Choosing moments to bound the energy of a seven-site cluster with 15 bonds in the attractive Hubbard model

The seven sites have one orbital each, and the 15 bonds are 1–2–…–7, 1–3, 1–4, 1–6, 1–7, 2–4, 2–7, 3–7, 4–7 and 5–7. The Hamiltonian is H = −t Σ hᵢⱼ + U Σ nᵢ↑nᵢ↓, where hᵢⱼ = Σσ (c†ᵢσ cⱼσ + h.c.) hops along a bond. Here t = 1 and U = −2, so energies are in units of t.

E₀ is the lowest energy of this finite lattice model with seven electrons. Which of nine families of constraints raise a lower bound on it most?

Bounds are rounded outwards (lower ones down, upper ones up). Unless stated otherwise, gaps and percentages come from the printed numbers.

The one-electron levels are −4.494, −1.110, 0, 1 (twice), 1.604 and 2, so seven free electrons leave an open shell, with one in the two orbitals at 1, at a total of −10.21. With the interaction, the best determinant found gives E₀ ≤ −13.9487, and a Lanczos vector of spin 1/2 over 1225 determinants gives E₀ ≤ −14.2302. Their difference, 0.2815, serves as the correlation energy.

A ground state chosen with total Sᶻ = ½ makes the matrix ⟨A†B⟩ positive semidefinite for A, B in any list of operators, and has ⟨A†(Σnᵢ − 7)⟩ = ⟨A†(Sᶻ − ½)⟩ = 0, so the least ⟨H⟩ under these conditions is a lower bound. The first list has 1, cᵢσ, nᵢ, nᵢ↑nᵢ↓, cᵢ↑cᵢ↓, the spins Sᵢ and their adjoints. Averaging over the four permutations of the sites that preserve H leaves 133 unknown moments, and the bound is −16.2078, which up to rounding is the free value plus U for three pairs. No state has the optimal moments found. They make site 5 empty, single and double with probabilities p₀ = 0.352, p₁ = 0.000 and p₂ = 0.648, for which Cauchy–Schwarz limits √(⟨h₄₅⟩² + ⟨h₅₆⟩² + ⟨h₅₇⟩²) to √(8p₁)(√p₀ + √p₂) = 0.00, yet they have √(1.194² + 0.591² + 0.871²) = 1.59.

At site 5 the equations of motion are
  [c₅↑, H] = −c₄↑ − c₆↑ − c₇↑ − 2n₅↓c₅↑,
  [n₅↓c₅↑, H] = −2n₅↓c₅↑ − (n₅↓c₄↑ − S⁻₅c₄↓ + c†₄↓c₅↑c₅↓) − (n₅↓c₆↑ − S⁻₅c₆↓ + c†₆↓c₅↑c₅↓) − (n₅↓c₇↑ − S⁻₅c₇↓ + c†₇↓c₅↑c₅↓).
They suggest some of these nine candidates, each taken together with adjoints, spin-rotated images and i ↔ j:
- Hubbard operators: nᵢ↓cᵢ↑ on the 7 sites
- bond hops: c†ᵢσ cⱼσ′ on the 15 bonds
- charge-dressed electrons: nᵢcⱼ↑ on the 15 bonds
- pair-dressed holes: c†ⱼ↓cᵢ↑cᵢ↓ on the 15 bonds
- spin-3/2 operators: S⁺ᵢcⱼ↓ on the 15 bonds
- assisted hops: Σσ (nᵢ,−σ − ½)c†ᵢσ cⱼσ on the 15 bonds
- distant pair dressings: c†ₖ↓cᵢ↑cᵢ↓ on the 6 pairs i, k two bonds apart
- two-site density matrices: ρ ⪰ 0 on the 15 bonds
- three-site density matrices: ρ ⪰ 0 on the 27 connected triples

Each round tries every candidate left. The table gives the share of the remaining gap that it closes, and the best is kept. A row ends when its family is kept. We stop after six rounds. Figures for sets whose bounds aren't printed use unrounded values.

candidate | round 1 | round 2 | round 3 | round 4 | round 5 | round 6
Hubbard operators | 80% | 28% | 12% | 20%
bond hops | 84%
charge-dressed electrons | 5% | 23% | 11% | 10% | 33%
pair-dressed holes | 0% | 12% | 3% | 6% | 29% | 42%
spin-3/2 operators | 5% | 4% | 3% | 3% | 11% | 14%
assisted hops | 29% | 47%
distant pair dressings | 0% | 0% | 0% | <0.1% | 5% | 6%
two-site density matrices | 29% | 3% | 0.3% | 0% | 0% | 0%
three-site density matrices | 59% | 21% | 18%

round | added | moments | largest block | seconds for the kept set | E₀ ≥ | gap/correlation energy
1 | bond hops | 600 | 37 | 0.4 | −14.5486 | 113%
2 | assisted hops | 1375 | 63 | 1.9 | −14.3979 | 60%
3 | three-site density matrices | 2381 | 63 | 11 | −14.3670 | 49%
4 | Hubbard operators | 2381 | 63 | 9.4 | −14.3392 | 39%
5 | charge-dressed electrons | 2501 | 63 | 10 | −14.3037 | 26%
6 | pair-dressed holes | 2835 | 63 | 12 | −14.2731 | 15%

The pair-dressed holes work together with the bond hops: they raise the bound by under 0.001 in round 1, but by 0.038 in round 2. Once the bond hops are in, the gain from Hubbard operators falls from 1.574 to 0.089. Leaving one family out of the final set multiplies its gap by 1.34 (bond hops), 1.14 (assisted hops), 1.28 (three-site density matrices), 2.5 (Hubbard operators), 1.80 (charge-dressed electrons) and 1.71 (pair-dressed holes).

Here are some uncertified moments of the optima found, beside the symmetry-averaged trial state's. Some spin correlations are left out.

moment | round 1 | round 2 | round 6 | trial state
⟨n₁⟩ | 1.059 | 1.073 | 1.121 | 1.166
⟨n₂⟩ | 0.775 | 0.747 | 0.691 | 0.631
⟨n₅⟩ | 1.324 | 1.346 | 1.373 | 1.388
⟨n₇⟩ | 0.684 | 0.669 | 0.630 | 0.632
⟨n₁↑n₁↓⟩ | 0.375 | 0.364 | 0.370 | 0.377
⟨n₂↑n₂↓⟩ | 0.238 | 0.214 | 0.171 | 0.137
⟨n₅↑n₅↓⟩ | 0.517 | 0.514 | 0.518 | 0.521
⟨n₇↑n₇↓⟩ | 0.185 | 0.158 | 0.121 | 0.115
⟨h₁₂⟩ | 0.518 | 0.521 | 0.497 | 0.462
⟨h₁₄⟩ | 0.429 | 0.406 | 0.421 | 0.484
⟨h₁₆⟩ | 1.027 | 1.043 | 1.043 | 1.050
⟨h₁₇⟩ | 0.322 | 0.329 | 0.303 | 0.256
⟨h₂₃⟩ | 0.890 | 0.937 | 1.065 | 1.194
⟨S₁·S₂⟩ | – | – | −0.016 | −0.012
⟨S₁·S₄⟩ | – | – | −0.009 | −0.012
⟨S₁·S₆⟩ | – | – | −0.074 | −0.073
⟨S₁·S₇⟩ | – | – | 0.004 | 0.004

The mean occupations per one-electron orbital, each rounded on its own, are:

level | round 1 | round 2 | round 6 | trial state
−4.494 | 1.968 | 1.979 | 1.984 | 1.983
−1.110 | 1.949 | 1.934 | 1.947 | 1.954
0.000 | 1.821 | 1.865 | 1.905 | 1.942
1.000 | 0.572 | 0.542 | 0.513 | 0.502
1.604 | 0.093 | 0.097 | 0.059 | 0.048
2.000 | 0.026 | 0.041 | 0.079 | 0.070

With the multipliers checked in interval arithmetic, the families kept give −14.2731 ≤ E₀ ≤ −14.2302. For other values of U, here is the bracket with the first list and Hubbard operators, and the share of it that one more family closes. Families that would need 1800 moments or more in the original model are left out.

U | −8 | 1 | 2 | 4 | 8 | 16
E₀ ≤ | −29.457 | −8.574 | −7.148 | −4.905 | −2.892 | −1.615
E₀ ≥ | −30.912 | −8.753 | −7.751 | −6.358 | −4.672 | −2.963
bond hops | 22% | 50% | 40% | 30% | 31% | 35%
charge-dressed electrons | 32% | 45% | 27% | 14% | 13% | 12%
pair-dressed holes | 21% | 27% | 17% | 7% | 5% | 4%
spin-3/2 operators | 10% | 10% | 4% | 1% | 1% | 1%
assisted hops | 3% | 2% | 8% | 13% | 26% | 45%
distant pair dressings | 7% | 3% | 2% | 1% | 1% | 0.1%
two-site density matrices | 13% | 9% | 11% | 12% | 18% | 27%